The vorticity at which a superconducting ring nucleates in a uniform field

The linearized Ginzburg–Landau operator H = (−i∇ − A)² acts on the continuum ring 1/3 < r < 1, with ψ = 0 at r = 1/3 and ∂ψ/∂r = −½ψ at r = 1. The field is B = 6, in the hole too, so A_φ = 3r. Which angular factor e^(imφ) has the lowest level E, and what is E?

Bounds are rounded outwards (lower ones down, upper ones up). Gaps come from the printed numbers.

The enclosed flux is Φ = 3r² quanta, and sector m has the potential (m − Φ)²/r². Since 1/3 ≤ Φ ≤ 3, any m < 0 or m > 3 has a higher potential everywhere than the nearer of those two, and can't be lowest. Put r = 1/3 + (2/3)x and call the radial function f(x). For f > 0 obeying the boundary conditions, a sector's lowest level lies within the range of Hf/f (Barta). When its numerator and denominator are expanded in x^j(1 − x)^(n − j), with n the larger degree, Hf/f is a weighted mean of the ratios of their coefficients. Numerical solutions suggest separating the sectors at 6.5.

m = 2: Hf = [−(9 + 36x + 36x²)f″ − (18 + 36x)f′ + (100 − 160x − 96x² + 128x³ + 64x⁴)f]/(4 + 16x + 16x²), with f′(1) = −(1/3)f(1).
  f = x(7 − 7x + 19x² − 52x³ + 85x⁴ − 91x⁵ + 62x⁶ − 24x⁷ + 4x⁸), f′ = 7 − 14x + 57x² − 208x³ + 425x⁴ − 546x⁵ + 434x⁶ − 192x⁷ + 36x⁸,
  Hf/f = (89 − 163x + 3550x² − 10500x³ + 11360x⁴ + 6376x⁵ − 26480x⁶ + 24124x⁷ − 9792x⁸ + 1888x⁹ + 256x¹⁰ − 512x¹¹ + 128x¹²)/(14 + 42x + 38x² − 8x³ − 94x⁴ + 82x⁵ + 76x⁶ − 280x⁷ + 312x⁸ − 160x⁹ + 32x¹⁰).
The ratios are 89/14 ≈ 6.36, 905/210 ≈ 4.31, 7631/1424 ≈ 5.36, 35615/5762 ≈ 6.18, 93770/15404 ≈ 6.09, 161954/28550 ≈ 5.67, 206662/37666 ≈ 5.49, 202082/35694 ≈ 5.66, 144753/24104 ≈ 6.01, 70365/11312 ≈ 6.22, 21843/3510 ≈ 6.22, 4023/648 ≈ 6.21, 324/54 ≈ 6.00, all below 6.5.

m = 0: Hf = [−(9 + 18x)f″ − 18f′ + (4 + 24x + 48x² + 32x³)f]/(4 + 8x).
  f = x(10 − 10x + 3x²), f′ = 10 − 20x + 9x²,
  Hf/f = (299 − 143x + 126x² − 44x³ − 88x⁴ + 48x⁵)/(20 + 20x − 34x² + 12x³).
The ratios are 299/20 ≈ 14.95, 1352/120 ≈ 11.27, 2544/246 ≈ 10.34, 2466/230 ≈ 10.72, 1125/102 ≈ 11.03, 198/18 ≈ 11.00, all above 6.5.

m = 1: Hf = [−(9 + 36x + 36x²)f″ − (18 + 36x)f′ + (16 − 64x + 128x³ + 64x⁴)f]/(4 + 16x + 16x²).
  f = x(18 − 18x + 20x² − 49x³ + 86x⁴ − 99x⁵ + 74x⁶ − 32x⁷ + 6x⁸), f′ = 18 − 36x + 60x² − 196x³ + 430x⁴ − 594x⁵ + 518x⁶ − 256x⁷ + 54x⁸,
  Hf/f = (252 + 522x + 2104x² − 7233x³ + 7800x⁴ + 8770x⁵ − 31388x⁶ + 29914x⁷ − 11260x⁸ + 1376x⁹ + 320x¹⁰ − 640x¹¹ + 192x¹²)/(36 + 108x + 40x² − 82x³ − 60x⁴ + 98x⁵ + 44x⁶ − 264x⁷ + 348x⁸ − 208x⁹ + 48x¹⁰).
The ratios are 252/36 ≈ 7.00, 3546/540 ≈ 6.57, 24478/3604 ≈ 6.79, 97957/14178 ≈ 6.91, 248253/36642 ≈ 6.78, 435106/65618 ≈ 6.63, 556682/83722 ≈ 6.65, 522154/76854 ≈ 6.79, 347922/50446 ≈ 6.90, 157944/23146 ≈ 6.82, 47412/7074 ≈ 6.70, 8829/1296 ≈ 6.81, 729/108 ≈ 6.75, all above 6.5.

m = 3: Hf = [−(9 + 36x + 36x²)f″ − (18 + 36x)f′ + (256 − 256x − 192x² + 128x³ + 64x⁴)f]/(4 + 16x + 16x²).
  f = x(5 − 5x + 27x² − 82x³ + 162x⁴ − 238x⁵ + 242x⁶ − 156x⁷ + 57x⁸ − 9x⁹), f′ = 5 − 10x + 81x² − 328x³ + 810x⁴ − 1428x⁵ + 1694x⁶ − 1248x⁷ + 513x⁸ − 90x⁹,
  Hf/f = (91 − 137x + 5326x² − 23016x³ + 51214x⁴ − 46422x⁵ − 21928x⁶ + 84516x⁷ − 73732x⁸ + 30600x⁹ − 6560x¹⁰ − 480x¹¹ + 1248x¹² − 288x¹³)/(10 + 30x + 54x² + 12x³ − 116x⁴ + 164x⁵ − 124x⁶ − 280x⁷ + 802x⁸ − 810x⁹ + 384x¹⁰ − 72x¹¹).
The ratios are 91/10 ≈ 9.10, 1046/160 ≈ 6.54, 10780/1194 ≈ 9.03, 52554/5446 ≈ 9.65, 148909/16724 ≈ 8.90, 306876/36290 ≈ 8.46, 493712/57192 ≈ 8.63, 590000/66048 ≈ 8.93, 495401/55688 ≈ 8.90, 287094/33864 ≈ 8.48, 116460/14474 ≈ 8.05, 32526/4122 ≈ 7.89, 5463/702 ≈ 7.78, 432/54 ≈ 8.00, all above 6.5.

So the ground state has m = 2. Polynomials fitted to flatten Hf/f about the numerical energies, checked exactly, for it and for m = 1, which lies about 0.778 higher:
degree | E ≥ | E ≤ | m = 1 level ≥ | ≤ | E's gap/splitting | seconds
3 | 3 | 39 | 6 | 18 | 46 | 0.006
4 | −2 | 23 | 4.4 | 14.2 | 32 | 0.01
6 | 3.9 | 8.5 | 6.0 | 7.7 | 5.9 | 0.02
8 | 5.69 | 6.33 | 6.68 | 6.88 | 0.82 | 0.02
11 | 5.982 | 6.009 | 6.7693 | 6.7759 | 0.035 | 0.03
15 | 5.99480 | 5.99511 | 6.772536 | 6.772595 | 4.0e-4 | 0.06
20 | 5.99495552 | 5.99495640 | 6.77256505 | 6.77256520 | 1.1e-6 | 0.09

The candidate sectors' lowest levels are about 10.976 (m = 0), 6.773 (m = 1), 5.995 (m = 2) and 8.248 (m = 3). The commutator bound H ≥ B would claim 6, which is false here: it omits a boundary term.

The lowest sector as B is scaled:
factor | m | lower | upper
0.3 | 1 | 5.5877 | 5.5878
0.55 | 1 | 5.3564 | 5.3565
0.85 | 1 | 6.0440 | 6.0441
1 | 2 | 5.9949 | 5.9950
1.1 | 2 | 6.0577 | 6.0578
So E is lower at factor 0.55 than at 0.3, although the field is stronger.